The electron repulsion of ketene from energy bounds alone

Ketene, H₂CCO, is planar (yz), with C–C′–O in that order along the twofold axis z. It has C–H = 1.09 Å, C–C′ = 1.32 Å, C′–O = 1.16 Å and ∠HCC′ = 120°. Ĥ is the Coulomb Hamiltonian of 8 electrons (14 more are frozen) in 9 orbitals: 1b₂² 1b₁² 2b₂² 2b₁² of Hartree–Fock (RHF) in cc-pVDZ, and the lowest 5 of the 6 virtual combinations closest to the STO-3G space. Its rounded integrals define a finite-basis problem, not the continuum one. Energies are in mEh, with totals counted from E(RHF) = −151.740 Eh. The Fock levels are 1b₂ −649 (29% on C), 1b₁ −641 (64% on O), 2b₂ −556 (43% on O), 2b₁ −360 (64% on C), 3b₂ 207 (61% on C′), 3b₁ 313 (54% on C′), 8a₁ 547, 9a₁ 635 (42% on C) and 4b₂ 730 (47% on C). Percentages are uncertified weights of orbitals on sets of like atoms and, below, of vectors in excitations i → a of the RHF determinant (only the largest are listed).

ψ is the lowest of 1408 ¹A₁ states (in C₂v), and A is the electron repulsion, Σ1/r_ij over pairs of the 8 active electrons (in Eh). Operators are projected on these states. Enclose ⟨A⟩ in ψ from the concavity of the lowest energy of Ĥ + λA, using a sharp floor under the second level and these trial states, found anew at each λ in fixed orbitals: Ritz vectors in the Hartree–Fock determinant's Krylov spaces. Bounds are rounded outwards. Widths are taken from the printed bounds; other table entries, intermediate steps and diagnostics use unrounded values.

As exceptions, the worked example's bounds on ⟨A⟩, its δ, each λ* and ratios quoted in the text come from the printed numbers. The Ritz bound U is rounded up, and Temple's L down.

The RHF value is 10.2. A's spectrum lies between A₋ = 8.83 and A₊ = 14.57. With ψ as a trial state, the lowest ¹A₁ level of Ĥ + λ(A − 10.19) obeys E₀(λ) ≤ E₀(0) + λ(⟨A⟩ − 10.19). So ⟨A⟩ is enclosed by a Ritz bound U ≥ E₀(0) and Temple's L = E − σ²/(β − E) ≤ E₀(±λ), where E and σ are a trial state's mean energy and spread. β is the second level (at λ = 0, 44% 2b₁ → 3b₁) rounded down, and is proved by an untimed Cholesky factorization after lifting the lowest state. λ is in mEh per Eh.

Krylov 6 (6 functions) has U = −76.293. At λ = 50, L = −84.6612 − 14.917²/(304 + 84.6612) ≈ −85.234, so ⟨A⟩ ≥ 10.19 + (−85.234 + 76.293)/50 ≈ 10.011. At λ = −20, L = −73.6395 − 13.850²/(305 + 73.6395) ≈ −74.147, so ⟨A⟩ ≤ 10.19 + (−76.293 + 74.147)/20 ≈ 10.083.
λ | E | σ | β | L | ⟨A⟩
−100 | −67.264 | 15.5 | 298 | −67.925 | ≤ 10.107
−50 | −70.434 | 14.2 | 304 | −70.974 | ≤ 10.084
−20 | −73.640 | 13.9 | 305 | −74.147 | ≤ 10.083
−10 | −74.916 | 13.8 | 305 | −75.420 | ≤ 10.103
−5 | −75.592 | 13.9 | 305 | −76.097 | ≤ 10.151
0 | −76.294 | 13.9 | 306 | −76.798 | –
10 | −77.772 | 14.0 | 305 | −78.283 | ≥ 9.991
20 | −79.349 | 14.1 | 305 | −79.870 | ≥ 10.011
50 | −84.661 | 14.9 | 304 | −85.234 | ≥ 10.011
100 | −95.378 | 17.0 | 299 | −96.115 | ≥ 9.991
200 | −123.302 | 22.9 | 280 | −124.598 | ≥ 9.948

Summed over excited states, the uncertified curvature −E₀″(0) is χ = 2×0.174²/483 (27% 1b₂ → 3b₂) + 2×0.343²/523 (34% 2b₂ → 3b₂) + 2×0.191²/699 (37% 1b₁ → 3b₁) + 2×0.274²/1000 (39% 1b₂ → 4b₂) + … ≈ 0.00101. If the uncertainty δ = U − L(0) = 0.505 and χ stayed constant, ±λ would give a width of 2δ/λ + χλ, which is least, 0.064, at λ* = √(1.010/0.00101) ≈ 32. Of the actual 0.072, rounding aside, about 49% comes from curvature, 41% from the errors of L and the rest from the error of U.

For each trial space, trying round λ in a range set by λ*, the excitation gap and A's spread, and with the width in units of 0.139, the distance from RHF's 10.186 to the uncertified true 10.047:
trial | dimension | ms each | δ | λ* | best λ tried | lower | upper | width
RHF | 1 | <0.1 | 340 | 820 | ±200 | A₋ | 11.7 | 21
Krylov 2 | 2 | 4 | 54 | 330 | ±200 | 9.47 | 10.41 | 6.8
Krylov 4 | 4 | 8 | 5.0 | 100 | ±100 | 9.93 | 10.15 | 1.6
Krylov 6 | 6 | 12 | 0.51 | 32 | 50, −20 | 10.011 | 10.083 | 0.52
Krylov 8 | 8 | 17 | 0.080 | 13 | ±10 | 10.034 | 10.061 | 0.19
Krylov 12 | 12 | 25 | 0.0076 | 3.9 | ±5 | 10.0430 | 10.0512 | 0.059
Krylov 16 | 16 | 33 | 0.00017 | 0.58 | ±0.5 | 10.0465 | 10.0478 | 0.0094

From Krylov 6 to Krylov 16, δ shrinks 3000-fold and the width 55-fold. The RHF value, 10.18624, is first excluded by Krylov 4, and Krylov 16 proves that correlation in this space lowers ⟨A⟩ by 0.1384 to 0.1398 Eh.

Varying C–C′, with new orbitals, Krylov 16 gives:
C–C′ | RHF value | β − U | δ | λ | lower | upper
1.10 Å | 10.69 | 409 | 0.00012 | ±0.5 | 10.5562 | 10.5575
1.32 Å | 10.19 | 382 | 0.00017 | ±0.5 | 10.0465 | 10.0478
1.50 Å | 9.85 | 338 | 0.00047 | ±1 | 9.7107 | 9.7127

So ⟨A⟩ falls at each step from 1.10 Å to 1.50 Å.